Concavity in a coupling for Rydberg atoms with blockade on a bow tie

The bonds ⟨ij⟩ are 1–2, 1–3, 2–3, 3–4, 3–5, 4–5. Each atom is 0 or 1 (excited, at energy δ), and bonded atoms are never both excited. Each allowed flip has amplitude −g. Bound the lowest eigenvalue E(δ) over the whole range given, and at its midpoint the ground-state mean O of dH/dδ, which is the number of excited sites.
  (a) g = 1; −4 ≤ δ ≤ 2
  (b) g = 1; −4 ≤ δ ≤ −2
  (c) g = 1; −4 ≤ δ ≤ 0
  (d) g = 3; −4 ≤ δ ≤ 0

Bounds are rounded outwards (lower ones down, upper ones up). Percentages come from the rounded numbers as printed.

(a) No off-diagonal element is positive, so by Perron–Frobenius some ground state is nonnegative and has every symmetry. Up to the site permutations (1 4 2 5) and (1 2), the amplitudes (with their weights) are ψ₁ on 00000 (1), ψ₂ on 10000 (4), ψ₃ on 00100 (1), ψ₄ on 10010 (4). The weight w counts the configurations that share an amplitude. H is symmetric for the squared norm Σ wψ², and ⟨H⟩ = Σ wψ(Hψ)/Σ wψ². On the amplitudes, H acts as
  (Hψ)₁ = −4ψ₂ − ψ₃
  (Hψ)₂ = −ψ₁ + δψ₂ − 2ψ₄
  (Hψ)₃ = −ψ₁ + δψ₃
  (Hψ)₄ = −2ψ₂ + 2δψ₄

For any positive ψ, the lowest level is a weighted average of the entry-by-entry ratios Hψ/ψ, as the overlap of ψ with that nonnegative ground state shows. So the least ratio is a lower bound (Barta). Barta's bound at the two ends:
  at δ = −4, ψ = (9, 19, 2, 42) gives Hψ = (−78, −169, −17, −374) and E ≥ −187/21 ≥ −8.91
  at δ = 2, ψ = (32, 11, 9, 4) gives Hψ = (−53, −18, −14, −6) and E ≥ −53/32 ≥ −1.66
A minimum of linear functions is concave, so in between E lies above the chord through these bounds: E ≥ −4.078 + 1.208δ, with its left end kept and its slope rounded down.

The trial state (15, 14, 5, 14) gives
  E ≤ [−915 − 2408 − 75 − 1568 + (784 + 25 + 1568)δ]/(225 + 784 + 25 + 784) = (−4966 + 2377δ)/1818,
so −5.286 ≤ E(−1) ≤ −4.03. The midpoint's ground state is a trial state at both ends, so E(midpoint ± s) ≤ E(midpoint) ± sO. Thus (−1.66 + 4.03)/3 ≤ O ≤ (−4.03 + 8.91)/3, or 0.790 ≤ O ≤ 1.627. Numerically (uncertified) E(−1) ≈ −4.039 and O ≈ 1.294, so the range is 65% of |O|.

(b) Now
  (Hψ)₁ = −4ψ₂ − ψ₃
  (Hψ)₂ = −ψ₁ + δψ₂ − 2ψ₄
  (Hψ)₃ = −ψ₁ + δψ₃
  (Hψ)₄ = −2ψ₂ + 2δψ₄

Barta's bound at the two ends:
  at δ = −4, ψ = (9, 19, 2, 42) gives Hψ = (−78, −169, −17, −374) and E ≥ −187/21 ≥ −8.91
  at δ = −2, ψ = (31, 40, 9, 54) gives Hψ = (−169, −219, −49, −296) and E ≥ −148/27 ≥ −5.49
The chord gives E ≥ −2.07 + 1.71δ.

The trial state (4, 7, 1, 12) gives
  E ≤ [−116 − 784 − 4 − 672 + (196 + 1 + 1152)δ]/(16 + 196 + 1 + 576) = (−1576 + 1349δ)/789,
so −7.200 ≤ E(−3) ≤ −7.12. The ends then give (−5.49 + 7.12) ≤ O ≤ (−7.12 + 8.91), or 1.630 ≤ O ≤ 1.790. Numerically E(−3) ≈ −7.128 and O ≈ 1.723, so the range is 9.3% of |O|.

(c) Now
  (Hψ)₁ = −4ψ₂ − ψ₃
  (Hψ)₂ = −ψ₁ + δψ₂ − 2ψ₄
  (Hψ)₃ = −ψ₁ + δψ₃
  (Hψ)₄ = −2ψ₂ + 2δψ₄

Barta's bound at the two ends:
  at δ = −4, ψ = (9, 19, 2, 42) gives Hψ = (−78, −169, −17, −374) and E ≥ −187/21 ≥ −8.91
  at δ = 0, ψ = (59, 38, 21, 26) gives Hψ = (−173, −111, −59, −76) and E ≥ −173/59 ≥ −2.94
The chord gives E ≥ −2.94 + 1.4925δ.

The trial state (7, 9, 2, 12) gives
  E ≤ [−266 − 1116 − 14 − 864 + (324 + 4 + 1152)δ]/(49 + 324 + 4 + 576) = (−2260 + 1480δ)/953,
so −5.925 ≤ E(−2) ≤ −5.47. The ends then give (−2.94 + 5.47)/2 ≤ O ≤ (−5.47 + 8.91)/2, or 1.265 ≤ O ≤ 1.720. Numerically E(−2) ≈ −5.478 and O ≈ 1.563, so the range is 29% of |O|.

(d) Now
  (Hψ)₁ = −12ψ₂ − 3ψ₃
  (Hψ)₂ = −3ψ₁ + δψ₂ − 6ψ₄
  (Hψ)₃ = −3ψ₁ + δψ₃
  (Hψ)₄ = −6ψ₂ + 2δψ₄

Barta's bound at the two ends:
  at δ = −4, ψ = (49, 51, 16, 56) gives Hψ = (−660, −687, −211, −754) and E ≥ −229/17 ≥ −13.48
  at δ = 0, ψ = (59, 38, 21, 26) gives Hψ = (−519, −333, −177, −228) and E ≥ −519/59 ≥ −8.80
The chord gives E ≥ −8.8 + 1.17δ.

The trial state (11, 9, 4, 8) gives
  E ≤ [−1320 − 2916 − 132 − 1728 + (324 + 16 + 512)δ]/(121 + 324 + 16 + 256) = (−6096 + 852δ)/717,
so −11.140 ≤ E(−2) ≤ −10.87. The ends then give (−8.8 + 10.87)/2 ≤ O ≤ (−10.87 + 13.48)/2, or 1.035 ≤ O ≤ 1.305. Numerically E(−2) ≈ −10.881 and O ≈ 1.180, so the range is 23% of |O|.